Delsarte–Yudin bounds for 68 particles on the sphere S⁵ with the Yukawa repulsion exp(−4r)/r

N = 68 classical particles lie on the unit sphere in ℝ⁶, and r is the chord between two. The energy E sums exp(−4r)/r over all 2278 pairs, and E₀ is its minimum.

Bounds are rounded outwards (lower ones down, upper ones up). Gaps come from the printed bounds, and shares of the gap are rounded so that they add up.

Write exp(−4r)/r as f(t), with t = x·y = 1 − r²/2. The zonal polynomials of S⁵ are P₁ = t, P₂ = (6t² − 1)/5, P₃ = (8t³ − 3t)/5, P₄ = (80t⁴ − 48t² + 3)/35, P₅ = (24t⁵ − 20t³ + 3t)/7, P₆ = (112t⁶ − 120t⁴ + 30t² − 1)/21, … By the addition theorem, each structure factor S_k = 1 + (1/34) Σ_pairs P_k(t) is a sum of squares. For h = Σ c_k P_k,
E = 2312 c₀ − 34 h(1) + Σ_pairs (f − h) + 34 Σ_(k≥1) c_k S_k,
so E₀ ≥ 2312 c₀ − 34 h(1) if h ≤ f and c₁, c₂, … ≥ 0.

Where should h touch f? The uniform moments are ⟨t^j⟩ = 0, 1/6, 0, 1/16, 0, 1/32, … If S₁ to S_m vanished, a particle's 67 partners would have Σ t^j = 68⟨t^j⟩ − 1 = −1, 31/3, −1, 13/4, −1, 9/8, … up to j = m. Rule m, the Gauss or Radau quadrature for these sums, puts w partners at each root t of a polynomial. As f's derivatives are nonnegative, its Hermite interpolant there is an h ≤ f. Each has c_k ≥ 0, and proves E₀ ≥ 34 Σ w f. The last column is the rule's own 1 + Σ w P_(m+1)(t), which no real configuration can make negative. All entries are calculated from the unrounded t and w.
m | polynomial | t (w) | f(t) | lower bound | S_(m+1)
1 | 67t + 1 | −0.015 (67) | 0.002351 | 5.35 | −12
2 | (t + 1)(99t − 14) | −1 (9.18), 0.141 (57.82) | 0.0001677, 0.004038 | 7.99 | −13
3 | 183t² + 15t − 28 | −0.434 (31.28), 0.352 (35.72) | 0.0006744, 0.009261 | 11.96 | −3.6
4 | (t + 1)(112t² − 13t − 14) | −1 (2.09), −0.300 (36.18), 0.416 (28.72) | 0.0001677, 0.0009797, 0.01229 | 13.216 | −2.8
5 | 328t³ + 120t² − 93t − 15 | −0.683 (10.01), −0.145 (33.77), 0.462 (23.22) | 0.0003543, 0.001554, 0.01521 | 13.914 | 0.62
At m = 6 the rule needs w = −1.2 at t = −1. Rule 5 has S₇ = 3.5, S₈ = 1.4, S₉ = −0.95, S₁₀ = 0.94, S₁₁ = 1.5.

For an explicit h of degree 5, round the nodes to −0.7, −0.7, −0.15, −0.15, 0.45, 0.45 (doubled where h is tangent). Calculated unrounded and shown to 6 decimals, f's divided differences are
order 0: 0.00034, 0.00034, 0.00153, 0.00153, 0.014366, 0.014366
order 1: 0.000837, 0.002163, 0.004699, 0.021394, 0.06785
order 2: 0.002412, 0.004611, 0.027824, 0.077426
order 3: 0.003997, 0.020186, 0.08267
order 4: 0.014077, 0.054334
order 5: 0.035006
h = 0.00034 + 0.000837(t + 0.7) + 0.002412(t + 0.7)² + 0.003997(t + 0.7)²(t + 0.15) + 0.014077(t + 0.7)²(t + 0.15)² + 0.035006(t + 0.7)²(t + 0.15)²(t − 0.45)
= 0.002383 + 0.007099t + 0.013294t² + 0.033792t³ + 0.057834t⁴ + 0.035006t⁵
= 0.008213 + 0.026334 P₁ + 0.039996 P₂ + 0.039352 P₃ + 0.025303 P₄ + 0.01021 P₅.
Here f − h = (t + 0.7)²(t + 0.15)²(t − 0.45)² f⁽⁶⁾(ξ)/720 ≥ 0, h(1) = 0.149408 and E₀ ≥ 13.90.

Rule 5 violates S₉ ≥ 0. Linear programs go further, with h ≤ f proved in interval arithmetic.
degree | k > 5 held at S_k ≈ 0 | nearest shells t (w) with w ≥ 0.01, uncertified | lower bound | next S_k ≤ −0.002 (k ≤ 20) | seconds
9 | 9 | −0.432 (10.1), −0.092 (28.58), 0.468 (22.31) | 13.976 | – | 0.07

The best of 1000 numerical descents has, numerically, 51 kinds of site, with t from −0.892 to 0.628. Its verified energy gives 13.976 ≤ E₀ ≤ 14.195. Relative to the upper bound, the gap is 62% at degree 1, 44% at 2, 16% at 3, 6.9% at 4, 2.0% at 5 and 1.5% at 9.

Of the remaining gap of 0.219, Σ (f − h) supplies 68.1% (all shares are uncertified, and from unrounded values). Here the trial's pairs are assigned to the relaxed optimum's nearest shell in t:
r | partners, relaxed | partners, trial | share of gap
1.031 | 22.3 | 22.65 | 52.5%
1.478 | 28.6 | 26.44 | 10.7%
1.693 | 10.1 | 11.88 | 1.4%
1.866 | 6.02 | 6.03 | 3.5%
The S_k supply 31.9%. Forbidding P_k at degree 9 adds the last column to the relative gap. A 0 means zero within the solvers' tolerance.
k | c_k | relaxed S_k | trial S_k | share of gap | loss
1 | 0.0268 | 0 | 3.6×10⁻⁶ | under 0.1% | 90%
2 | 0.0411 | 0 | 0.00076 | 0.5% | 56%
3 | 0.0411 | 0 | 0.0013 | 0.9% | 37%
4 | 0.0268 | 0 | 0.021 | 8.6% | 13%
5 | 0.0115 | 0 | 0.034 | 6.1% | 4.6%
6 | 0 | 0.95 | 1.3 | 0% | 0
7 | 0 | 2.9 | 2.5 | 0% | 0
8 | 0 | 1.4 | 0.92 | 0% | 0
9 | 0.00224 | 0 | 0.45 | 15.8% | 0.44%

No slack term can exceed the gap, so a ground state has every r ≥ 0.47 (by interval bounds on the last f − h; the trial's least is 0.863) and S₁ ≤ 0.219/(34c₁) ≤ 0.25, or |Σx| ≤ 4.2.